Spectral gap of a quantum graph with eight vertices and 16 wires

The wires are CF, DG, FH of length 1; BE, BH, CH, EG of length 2; AC, AF, CE, DE, DH, GH of length 3; AB, CD, EF of length 4. The Hamiltonian is −d²/dx², with ψ continuous and outgoing slopes that add up to zero at each vertex, so λ₁ = 0. Bound the gap λ₂. Does an extra wire raise it or lower it?

Bounds are rounded outwards (lower ones down, upper ones up). Percentages and ratios come from the printed bounds.

No single cut disconnects the graph, so rearrangement compares it with a ring of the same length 41: λ₂ ≥ 4π²/1681 ≥ 0.0234.

From above, take ψ linear on each wire, with A = 4, B = 1, C = 1, D = −2, E = −1, F = 1, G = −2, H = 0.

wire | ℓ | ∫ψ′² | ∫ψ | ∫ψ²
AB | 4 | 9/4 | 10 | 28
AC | 3 | 3 | 15/2 | 21
AF | 3 | 3 | 15/2 | 21
BE | 2 | 2 | 0 | 2/3
BH | 2 | 1/2 | 1 | 2/3
CD | 4 | 9/4 | −2 | 4
CE | 3 | 4/3 | 0 | 1
CF | 1 | 0 | 1 | 1
CH | 2 | 1/2 | 1 | 2/3
DE | 3 | 1/3 | −9/2 | 7
DG | 1 | 0 | −2 | 4
DH | 3 | 4/3 | −3 | 4
EF | 4 | 1 | 0 | 4/3
EG | 2 | 1/2 | −3 | 14/3
FH | 1 | 1 | 1/2 | 1/3
GH | 3 | 4/3 | −3 | 4
all | 41 | 61/3 | 11 | 310/3

With its mean removed, λ₂ ≤ (61/3)/(310/3 − 11²/41) = 2501/12347 ≤ 0.2026.

On all such functions, ∫ψ′² − 0.18∫ψ² has the diagonal (0.3167, 0.77, 1.637, 1.257, 1.077, 2.043, 1.473, 2.007) and the off-diagonals −1.03 for ℓ = 1, −0.56 for ℓ = 2, −0.4233 for ℓ = 3 and −0.37 for ℓ = 4. Of its pivots 0.317, 0.338, 0.346, 0.861, −7.88, 4.99, 0.380, 3.02, one is negative, so these functions' gap exceeds 0.18. The rest of a general ψ vanishes at the vertices, adds its energy without a cross term, and costs at least π²/16. By Cauchy–Schwarz, 1/λ₂ ≤ 1/0.18 + 16/π², so λ₂ ≥ 0.1393. Dividing the wires into equal elements, the same two arguments give:

length | nodes | lower | upper | width/upper | time
1 | 33 | 0.1727 | 0.1759 | 1.8% | 2 ms
1/2 | 74 | 0.17322 | 0.17399 | 0.44% | 6 ms
1/4 | 156 | 0.17332 | 0.17352 | 0.12% | 20 ms
1/8 | 320 | 0.173349 | 0.173398 | 0.028% | 80 ms

On a wire of length ℓ, a solution of energy k² is fixed by its end values, which allows an exact count. The number of levels below k² is Σ⌊kℓ/π⌋ plus the number of negative Gaussian pivots of the vertex matrix with diagonal Σ cot kℓ and off-diagonals −1/sin kℓ.

Here every kℓ is below π, so only the pivots count.

k | pivots, A to H | count
0.41636 | 0.572, −0.041, 85.8, 2.82, 4.78, 8.40, 0.084, 0.013 | 1
0.41637 | 0.572, −0.041, 84.9, 2.82, 4.78, 8.40, 0.083, −0.029 | 2

The count alone gives 0.1733556 ≤ λ₂ ≤ 0.1733640, and its lower bound is 7.4 times the first one.

An extra wire adds both a connection and some length. The same count is repeated for four of the 28 pairs of vertices, starting where the trial ψ differs most.

added | ℓ | trial ψ at its vertices | new λ₂ ≥ | new λ₂ ≤ | change of midpoint
AD | 1 | 4, −2 | 0.30307 | 0.30308 | +75%
AD | 3 | 4, −2 | 0.22996 | 0.22997 | +33%
AD | 8 | 4, −2 | 0.12898 | 0.12899 | −26%
BG | 1 | 1, −2 | 0.19707 | 0.19708 | +14%
BG | 3 | 1, −2 | 0.18374 | 0.18375 | +6.0%
BG | 8 | 1, −2 | 0.12457 | 0.12458 | −28%
EF | 1 | −1, 1 | 0.18355 | 0.18356 | +5.9%
EF | 3 | −1, 1 | 0.17819 | 0.17820 | +2.8%
EF | 8 | −1, 1 | 0.14538 | 0.14539 | −16%
BC | 1 | 1, 1 | 0.17352 | 0.17353 | +0.1%
BC | 3 | 1, 1 | 0.17165 | 0.17167 | −0.98%
BC | 8 | 1, 1 | 0.13367 | 0.13368 | −23%

Among these, the largest rise is 75%, for AD of length 1, and the largest fall is 28%, for BG of length 8.